Five particles of charge −1 and two of charge 3 in a parabolic dot, at coupling 0.071

In the 3D continuum and in oscillator units, H = Σ (pᵢ² + rᵢ²)/2 + 0.071Σ qᵢqⱼ/rᵢⱼ, with each pair counted once, q = −1 for five particles and q = 3 for two, and no exchange symmetry imposed. Bound the lowest energy E.

Final and intermediate bounds are rounded outwards (lower ones down, upper ones up). Gaps come from the printed numbers.

1. Hall and Post's identity. Σ pᵢ² = ((Σ pᵢ)² + Σ (pᵢ − pⱼ)²)/7, and the same holds for positions. A pair has r = rᵢⱼ, −i∇ = (pᵢ − pⱼ)/2 and g = (7/2)qᵢqⱼ times the coupling. H is the centre of mass, at 3/2, plus 2/7 of a sum over pairs of h = −∇² + r²/4 + g/r, with g = 0.2485 for ten −− pairs, 2.2365 for one ++ pair and −0.7455 for ten +− pairs. Replacing each h by its lowest level bounds E from below. That is an s level, so only s levels count here. At g = 0 the first two are 3/2 and 7/2. In the first, ⟨1/r⟩ = √(2/π), which is between 0.79788 and 0.79789, ⟨r⟩ is twice that, and 1/r has the variance 1 − 2/π < 0.3634.

2. Shared kinetic energy and Bazley. An attraction can take a share t of the kinetic energy, which makes a hydrogen atom at −g²/(4t) and leaves an oscillator scaled by √(1 − t). By Cauchy–Schwarz, a repulsion lifts the lowest level by at least g/⟨r⟩, up to the next s level (Bazley).
g = 0.2485: h ≥ 1.5 + min(0.2485/(2·0.79789), 2) ≥ 1.65572
g = 2.2365: h ≥ 1.5 + min(2.2365/(2·0.79789), 2) ≥ 2.90150
g = −0.7455: h ≥ 1.5·√0.6 − 0.7455²/(4·0.4) ≥ 0.81453
So E ≥ 3/2 + (20/7)·1.65572 + (2/7)·2.90150 + (20/7)·0.81453 ≥ 9.3868.

3. Temple's inequality. In the ground state at g = 0, h has the mean 3/2 + g√(2/π) and the variance g²(1 − 2/π). If the mean is below the second s level, the lowest is at least mean − variance/(second − mean). A repulsion only raises levels, and for an attraction, Weyl's inequality bounds the second s level by the oscillator's second plus the atom's first.
g = 0.2485: the second s level is at least 3.5, and the mean is between 1.69827 and 1.69828, so h ≥ 1.69827 − 0.3634·0.2485²/(3.5 − 1.69828) ≥ 1.68581.
g = 2.2365: the second s level is at least 3.5, and the mean is between 3.28446 and 3.28447, so h ≥ 3.28446 − 0.3634·2.2365²/(3.5 − 3.28447) ≥ −5.14918, and step 2's value stays.
g = −0.7455: the second s level is at least 3.5·√0.74 − 0.7455²/(4·0.26) ≥ 2.476, and the mean is between 0.90517 and 0.90518, so h ≥ 0.90517 − 0.3634·0.7455²/(2.476 − 0.90518) ≥ 0.77659, and step 2's value stays.
So E ≥ 3/2 + (20/7)·1.68581 + (2/7)·2.90150 + (20/7)·0.81453 ≥ 9.4728.

4. A squeezed Gaussian. Any state's mean energy bounds E from above. Take the ground state without charges, and multiply the variance of each relative (Jacobi) mode by some u, which makes its energy 0.75(u + 1/u). A pair whose variance is multiplied by s has ⟨1/r⟩ = √(2/π)/√s. A like pair has its group's factor. The variance of a +− pair comes from each particle's offset from its group's centre, with the share (n − 1)/(2n) for a group of n, and the rest from the centres' separation. Take u = 0.99 for the four modes within the negative charges, 1 for the mode within the positive charges and 0.83 for the motion of one sign against the other. A +− pair's variance is then multiplied by 0.4·0.99 + 1/4 + 0.35·0.83 = 0.9365.
The relative oscillators give 0.75·(4·(0.99 + 1/0.99) + 1 + 1 + 0.83 + 1/0.83) ≤ 9.02642, and the charges 0.071·√(2/π)·(10/√0.99 + 9 − 30/√0.9365) ≤ −0.67696. So E ≤ 3/2 + 9.02642 − 0.67696 ≤ 9.8495.

Result: 9.4728 ≤ E ≤ 9.8495. Relative to the attraction in the free ground state, 10·0.213·√(2/π) ≈ 1.70, the gaps are 27.2% (shared kinetic energy and Bazley) and 22.2% (Temple). So the charges lower the energy from 21/2.

Second case. H = Σ (pᵢ² + rᵢ²)/2 + 0.095Σ qᵢqⱼ/rᵢⱼ, with each pair counted once, q = −1 for five particles and q = 3 for two, and no exchange symmetry imposed.

1. Hall and Post's identity. H is the centre of mass, at 3/2, plus 2/7 of a sum over pairs of h = −∇² + r²/4 + g/r, with g = 0.3325 for ten −− pairs, 2.9925 for one ++ pair and −0.9975 for ten +− pairs.

2. Shared kinetic energy and Bazley.
g = 0.3325: h ≥ 1.5 + min(0.3325/(2·0.79789), 2) ≥ 1.7083
g = 2.9925: h ≥ 1.5 + min(2.9925/(2·0.79789), 2) ≥ 3.3752
g = −0.9975: h ≥ 1.5·√0.5 − 0.9975²/(4·0.5) ≥ 0.5631
So E ≥ 3/2 + (20/7)·1.7083 + (2/7)·3.3752 + (20/7)·0.5631 ≥ 8.954.

3. Temple's inequality.
g = 0.3325: the second s level is at least 3.5, and the mean is between 1.7652 and 1.7653, so h ≥ 1.7652 − 0.3634·0.3325²/(3.5 − 1.7653) ≥ 1.7420.
g = 2.9925: the second s level is at least 3.5, and the mean is between 3.8876 and 3.8877, which is too weak for Temple's inequality, so step 2's value stays.
g = −0.9975: the second s level is at least 3.5·√0.66 − 0.9975²/(4·0.34) ≥ 2.111, and the mean is between 0.7041 and 0.7042, so h ≥ 0.7041 − 0.3634·0.9975²/(2.111 − 0.7042) ≥ 0.4470, and step 2's value stays.
So E ≥ 3/2 + (20/7)·1.7420 + (2/7)·3.3752 + (20/7)·0.5631 ≥ 9.050.

4. A squeezed Gaussian. Take u = 0.98 for the four modes within the negative charges, 1 for the mode within the positive charges and 0.8 for the motion of one sign against the other. A +− pair's variance is then multiplied by 0.4·0.98 + 1/4 + 0.35·0.8 = 0.922.
The relative oscillators give 0.75·(4·(0.98 + 1/0.98) + 1 + 1 + 0.8 + 1/0.8) ≤ 9.0388, and the charges 0.095·√(2/π)·(10/√0.98 + 9 − 30/√0.922) ≤ −0.9203. So E ≤ 3/2 + 9.0388 − 0.9203 ≤ 9.619.

Result: 9.050 ≤ E ≤ 9.619. Relative to the attraction in the free ground state, 10·0.285·√(2/π) ≈ 2.27, the gaps are 29.3% (shared kinetic energy and Bazley) and 25.1% (Temple). So the charges lower the energy from 21/2.

Third case. H = Σ (pᵢ² + rᵢ²)/2 + 0.13Σ qᵢqⱼ/rᵢⱼ, with each pair counted once, q = −1 for five particles and q = 3 for two, and no exchange symmetry imposed.

1. Hall and Post's identity. H is the centre of mass, at 3/2, plus 2/7 of a sum over pairs of h = −∇² + r²/4 + g/r, with g = 0.455 for ten −− pairs, 4.095 for one ++ pair and −1.365 for ten +− pairs.

2. Shared kinetic energy and Bazley.
g = 0.455: h ≥ 1.5 + min(0.455/(2·0.79789), 2) ≥ 1.7851
g = 4.095: h ≥ 1.5 + min(4.095/(2·0.79789), 2) = 3.5
g = −1.365: h ≥ 1.5·√0.4 − 1.365²/(4·0.6) ≥ 0.1723
So E ≥ 3/2 + (20/7)·1.7851 + (2/7)·3.5 + (20/7)·0.1723 = 7081/875 ≥ 8.092.

3. Temple's inequality.
g = 0.455: the second s level is at least 3.5, and the mean is between 1.8630 and 1.8631, so h ≥ 1.8630 − 0.3634·0.455²/(3.5 − 1.8631) ≥ 1.8170.
g = 4.095: the second s level is at least 3.5, and the mean is between 4.7673 and 4.7674, which is too weak for Temple's inequality, so step 2's value stays.
g = −1.365: the second s level is at least 3.5·√0.55 − 1.365²/(4·0.45) ≥ 1.560, and the mean is between 0.4108 and 0.4109, so h ≥ 0.4108 − 0.3634·1.365²/(1.560 − 0.4109) ≥ −0.1785, and step 2's value stays.
So E ≥ 3/2 + (20/7)·1.8170 + (2/7)·3.5 + (20/7)·0.1723 ≥ 8.183.

4. A squeezed Gaussian. Take u = 0.97 for the four modes within the negative charges, 1 for the mode within the positive charges and 0.7 for the motion of one sign against the other. A +− pair's variance is then multiplied by 0.4·0.97 + 1/4 + 0.35·0.7 = 0.883.
The relative oscillators give 0.75·(4·(0.97 + 1/0.97) + 1 + 1 + 0.7 + 1/0.7) ≤ 9.0993, and the charges 0.13·√(2/π)·(10/√0.97 + 9 − 30/√0.883) ≤ −1.3248. So E ≤ 3/2 + 9.0993 − 1.3248 ≤ 9.275.

Result: 8.183 ≤ E ≤ 9.275. Relative to the attraction in the free ground state, 10·0.39·√(2/π) ≈ 3.11, the gaps are 38.0% (shared kinetic energy and Bazley) and 35.1% (Temple). So the charges lower the energy from 21/2.